At which order in the interaction does each density-matrix bound fail? H₂SiSH⁻ with its H1–Si–S–H3 dihedral at 150°, (4e, 4o)

The model geometry is Cs, with these bond lengths in Å: Si–S 2.29; Si–H1, Si–H2 1.55; S–H3 1.35. Angles: H1–Si–S 95°, H3–S–Si 97°. Dihedral: H1–Si–S–H3 134°. From there the two halves turn rigidly about Si–S, until the dihedral H1–Si–S–H3 is 150°. H is the Coulomb Hamiltonian of 4 electrons in the 4 active orbitals of a singlet CASSCF/def2-SVP solution, with 15 inner orbitals kept full. The orbitals listed are the canonical Hartree–Fock orbitals of this H. This finite model is defined by its integrals in double precision, and its lower bounds say nothing about the continuum.

Orbitals (main atomic weights):
1: σ(S–H3); S 3p 53%, H3 1s 33%
2: σ(Si–S); S 3p 58%, Si 3p 20%
3: σ*(S–H3); H3 1s 50%, S 3p 39%
4: σ*(Si–S); Si 3p 49%, S 3p 19%, non-valence 20%

The determinant Φ with occupations |2200⟩ lies at −687.9902 hartree. E is H's lowest singlet eigenvalue, in millihartree (mEh) from there, and −E will be called the correlation energy. Now let F be Φ's Fock operator and H(λ) = F + λ(H − F), with integrals again in double precision. E(λ) is its lowest singlet eigenvalue minus ⟨Φ|H(λ)|Φ⟩. How do the lower bounds on E(λ)/λ² depend on λ?

Energy bounds are rounded outwards (lower ones down, upper ones up). The gaps and percentages that follow come from the printed numbers, and are rounded up where marked ≤.

⟨H⟩ is linear in the one- and two-electron density matrices (the moments), so its minimum under conditions that every state obeys is a lower bound, here certified in interval arithmetic. The minimizing moments are called the optimum. With annihilators a, occupations n = a†a and their total N, ⟨B†B⟩ ≥ 0 for any linear combination B of monomials aa (D), a†a† (Q) or a†a (G). For aaa (T1) or a†aa (T2), the three-electron terms cancel in ⟨B†B + BB†⟩ ≥ 0. The moments are spin-invariant, and obey the sum rules ⟨X(N − 4)⟩ = ⟨XS_z⟩ = 0 for X = 1 or a†a.

The orbital energies are −423, −299, 658, 698 mEh. As λ → 0, E/λ² tends to the MP2 energy. In it, moving electrons i,j → a,b gives −c(x² + y² − xy)/Δ, with the repulsion integrals x = (i,a|j,b) and y = (i,b|j,a), the rise Δ in orbital energies, and c = 1, 2 or 4 orderings of the indices. The largest terms are:
1,1 → 3,3: (1,3|1,3) = 111, so −111²/2162 = −5.7
2,2 → 4,4: (2,4|2,4) = 88, so −88²/1994 = −3.9
1,2 → 3,3: (1,3|2,3) = −53, so −2×53²/2038 = −2.8
1,2 → 3,4: (1,3|2,4) = −34 and (1,4|2,3) = −4, so −4×(34² + 4² − 34×4)/2078 = −2.0
1,2 → 4,4: (1,4|2,4) = 42, so −2×42²/2118 = −1.7
2,2 → 3,3: (2,3|2,3) = 54, so −54²/1914 = −1.5
1,1 → 4,4: (1,4|1,4) = 27, so −27²/2242 = −0.3
From unrounded integrals, all terms add up to −18.31 (uncertified).

Bounds on E/λ², from above by the numerically exact full-CI state Ψ, with each gap as a share of that correlation energy. Pauli caps each spin orbital at one electron, and – was not solved.
λ | weight of Φ | upper | D+Pauli | DQ | DG | DQG | DQG+T1 | DQG+T1+T2
1/32 | 0.99999 | −18.4962 | −10859 (58609%) | −41.3 (123%) | −19.157 (3.6%) | −18.820 (1.8%) | −18.4963 (≤ 0.00055%) | –
1/16 | 0.99996 | −18.6821 | −5456 (29104%) | −41.7 (123%) | −19.354 (3.6%) | −19.013 (1.8%) | −18.6823 (≤ 0.0011%) | –
1/8 | 0.9999 | −19.0656 | −2755 (14350%) | −42.4 (122%) | −19.762 (3.7%) | −19.412 (1.8%) | −19.0660 (0.0021%) | −19.0657 (≤ 0.00053%)
1/4 | 0.9993 | −19.8825 | −1407 (6977%) | −44.0 (121%) | −20.633 (3.8%) | −20.264 (1.9%) | −19.8840 (0.0075%) | −19.8826 (≤ 0.00051%)
1/2 | 0.9969 | −21.7506 | −738 (3293%) | −47.6 (119%) | −22.635 (4.1%) | −22.221 (2.2%) | −21.7569 (0.029%) | −21.7507 (≤ 0.00046%)
1 | 0.981 | −26.8189 | −416 (1451%) | −56.9 (112%) | −28.135 (4.9%) | −27.607 (2.9%) | −26.8542 (0.13%) | −26.8191 (≤ 0.00075%)
2 | 0.753 | −50.2890 | −306 (508%) | −150.0 (198%) | −53.95 (7.3%) | −52.39 (4.2%) | −50.4575 (0.34%) | −50.3293 (0.080%)
−1/2 | 0.9983 | −15.8246 | −497 (3041%) | −35.9 (127%) | −16.343 (3.3%) | −16.059 (1.5%) | −15.8279 (0.021%) | −15.8247 (≤ 0.00064%)
−1 | 0.995 | −13.9352 | −270 (1838%) | −31.95 (129%) | −14.378 (3.2%) | −14.1343 (1.4%) | −13.9448 (0.069%) | −13.9353 (≤ 0.00072%)
seconds at λ = 1 | – | – | 0.02 | 0.02 | 0.03 | 0.06 | 0.05 | 0.2

If a gap in E goes as λᵖ, then doubling λ multiplies the gap in E/λ² by 2ᵖ⁻².
conditions | λ | p
D+Pauli | 1/32 to 1/16 | 2 + log₂(5437.3179/10840.5038) = 1.0
DQ | 1/32 to 1/16 | 2 + log₂(23.0179/22.8038) = 2.0
DG | 1/32 to 1/16 | 2 + log₂(0.6719/0.6608) = 2.0
DQG | 1/32 to 1/16 | 2 + log₂(0.3309/0.3238) = 2.0
DQG+T1 | 1/2 to 1 | 2 + log₂(0.0353/0.0063) = 4.5
To judge by these couplings: D+Pauli fails already at first order; DQ, DG and DQG get the second-order (MP2) term wrong; DQG+T1 has an error that falls much faster than λ²; DQG+T1+T2 is too tight to measure.

An eigenvalue is the least value of a condition's mean square over B with coefficients of norm 1. These are uncertified, like the moments below (– if above −10⁻⁵).
λ | 1/8 | 1/4 | 1/2 | 1 | 2 | −1/2 | −1
G at the DQ optimum | −0.0012 | −0.0052 | −0.024 | −0.13 | −1.0 | −0.014 | −0.041
T1 at the DQG optimum | −0.00001 | −0.00004 | −0.00021 | −0.0015 | −0.025 | −0.00006 | −0.00024
T2 at the DQG optimum | −0.00002 | −0.00007 | −0.00036 | −0.0027 | −0.041 | −0.00011 | −0.00039

At λ = 1/4, the DQ optimum violates G, for example on orbitals 1 [σ(S–H3)] and 2 [σ(Si–S)]. Take B₁ = a†₂↓a₁↓ and B₂ = a†₁↑a₂↑.
rounded mean of | Ψ | DQ
B₁†B₁ = n₁↓(1−n₂↓) = n₁↓ − n₁↓n₂↓ | 0.0003 | 0.0000
B₂†B₂ = (1−n₁↑)n₂↑ = n₂↑ − n₁↑n₂↑ | 0.0003 | 0.0000
B₁†B₂ = a†₁↓a₂↓a†₁↑a₂↑ = a†₁↑a†₁↓a₂↓a₂↑ | 0.0001 | 0.0005
In the last column B₁ has a mean square of about zero, which by Cauchy–Schwarz leaves no room for such a cross term. For B = B₁ − B₂, ⟨B†B⟩ = 0.0000 + 0.0000 − 2×0.0005 = −0.0010, against 0.0004 in Ψ.

At λ = 1/4, the DQG optimum violates T1, for example on orbitals 1 [σ(S–H3)], 2 [σ(Si–S)], 3 [σ*(S–H3)] and 4 [σ*(Si–S)]. Take B₁ = a₄↓a₄↑a₁↑ and B₂ = a₄↓a₃↑a₂↑ (braces are anticommutators).
rounded mean of | Ψ | DQG
{B₁†, B₁} = n₁↑n₄↑n₄↓ + (1−n₁↑)(1−n₄↑)(1−n₄↓) = 1 − n₁↑ − n₄↑ − n₄↓ + n₁↑n₄↑ + n₁↑n₄↓ + n₄↑n₄↓ | 0.000422 | 0.000406
{B₂†, B₂} = n₂↑n₃↑n₄↓ + (1−n₂↑)(1−n₃↑)(1−n₄↓) | 0.000044 | 0.000036
{B₁†, B₂} = [n₄↓ + (1−n₄↓)]a†₁↑a†₄↑a₃↑a₂↑ = a†₁↑a†₄↑a₃↑a₂↑ | 0.000136 | 0.000152
In the last column the cross term's size exceeds the Cauchy–Schwarz limit √(0.000406×0.000036) = 0.000121. For B = B₁ − 2B₂, ⟨B†B + BB†⟩ = 0.000406 + 4×0.000036 − 4×0.000152 = −0.000058, against 0.000054 in Ψ.

At λ = 2, the DQ optimum violates G, for example on orbitals 1 [σ(S–H3)], 2 [σ(Si–S)], 3 [σ*(S–H3)] and 4 [σ*(Si–S)]. Take B₁ = a†₁↑a₂↑ and B₂ = a†₃↓a₄↓.
rounded mean of | Ψ | DQ
B₁†B₁ = (1−n₁↑)n₂↑ = n₂↑ − n₁↑n₂↑ | 0.122 | 0.007
B₂†B₂ = (1−n₃↓)n₄↓ = n₄↓ − n₃↓n₄↓ | 0.082 | 0.007
B₁†B₂ = a†₂↑a₁↑a†₃↓a₄↓ = a†₂↑a†₃↓a₄↓a₁↑ | 0.046 | 0.603
In the last column the cross term's size exceeds the Cauchy–Schwarz limit √(0.007×0.007) = 0.007. For B = B₁ − B₂, ⟨B†B⟩ = 0.007 + 0.007 − 2×0.603 = −1.192, against 0.112 in Ψ.

At λ = 2, the DQG optimum violates T1, for example on orbitals 2 [σ(Si–S)], 3 [σ*(S–H3)] and 4 [σ*(Si–S)]. Take B₁ = a₄↓a₄↑a₂↑ and B₂ = a₄↓a₃↑a₂↑.
rounded mean of | Ψ | DQG
{B₁†, B₁} = n₂↑n₄↑n₄↓ + (1−n₂↑)(1−n₄↑)(1−n₄↓) = 1 − n₂↑ − n₄↑ − n₄↓ + n₂↑n₄↑ + n₂↑n₄↓ + n₄↑n₄↓ | 0.052 | 0.047
{B₂†, B₂} = n₂↑n₃↑n₄↓ + (1−n₂↑)(1−n₃↑)(1−n₄↓) | 0.010 | 0.002
{B₁†, B₂} = [n₂↑n₄↓ − (1−n₂↑)(1−n₄↓)]a†₄↑a₃↑ = −(1 − n₂↑ − n₄↓)a†₄↑a₃↑ | −0.021 | −0.028
In the last column the cross term's size exceeds the Cauchy–Schwarz limit √(0.047×0.002) = 0.010. For B = B₁ + 2B₂, ⟨B†B + BB†⟩ = 0.047 + 4×0.002 − 4×0.028 = −0.057, against 0.008 in Ψ.

At λ = −1, the DG optimum violates Q, for example on orbitals 1 [σ(S–H3)], 2 [σ(Si–S)], 3 [σ*(S–H3)] and 4 [σ*(Si–S)]. Take B₁ = a†₄↑a†₄↓, B₂ = a†₃↑a†₃↓, B₃ = a†₁↑a†₁↓ and B₄ = a†₂↑a†₂↓.
rounded mean of | Ψ | DG
B₁†B₁ = (1−n₄↑)(1−n₄↓) = 1 − n₄↑ − n₄↓ + n₄↑n₄↓ | 0.9975 | 0.9975
B₂†B₂ = (1−n₃↑)(1−n₃↓) = 1 − n₃↑ − n₃↓ + n₃↑n₃↓ | 0.9965 | 0.9966
B₃†B₃ = (1−n₁↑)(1−n₁↓) = 1 − n₁↑ − n₁↓ + n₁↑n₁↓ | 0.0016 | 0.0018
B₄†B₄ = (1−n₂↑)(1−n₂↓) = 1 − n₂↑ − n₂↓ + n₂↑n₂↓ | 0.0017 | 0.0017
B₁†B₂ = a₄↓a₄↑a†₃↑a†₃↓ = a†₃↑a†₃↓a₄↓a₄↑ | 0.0006 | 0.0012
B₁†B₃ = a₄↓a₄↑a†₁↑a†₁↓ = a†₁↑a†₁↓a₄↓a₄↑ | 0.0096 | 0.0173
B₁†B₄ = a₄↓a₄↑a†₂↑a†₂↓ = a†₂↑a†₂↓a₄↓a₄↑ | 0.0335 | 0.0365
B₂†B₃ = a₃↓a₃↑a†₁↑a†₁↓ = a†₁↑a†₁↓a₃↓a₃↑ | 0.0382 | 0.0409
B₂†B₄ = a₃↓a₃↑a†₂↑a†₂↓ = a†₂↑a†₂↓a₃↓a₃↑ | 0.0220 | 0.0245
B₃†B₄ = a₁↓a₁↑a†₂↑a†₂↓ = a†₂↑a†₂↓a₁↓a₁↑ | 0.0011 | −0.0001
For B = B₁ + B₂ − 12B₃ − 12B₄, the last column gives ⟨B†B⟩ = 0.9975 + 0.9966 + 144×0.0018 + 144×0.0017 + 2×0.0012 − 24×0.0173 − 24×0.0365 − 24×0.0409 − 24×0.0245 − 288×0.0001 = −0.3891, against 0.3080 in Ψ.

The DQ gap is 23 times the DG gap with repulsion (λ = 1), and 41 times it with attraction (λ = −1).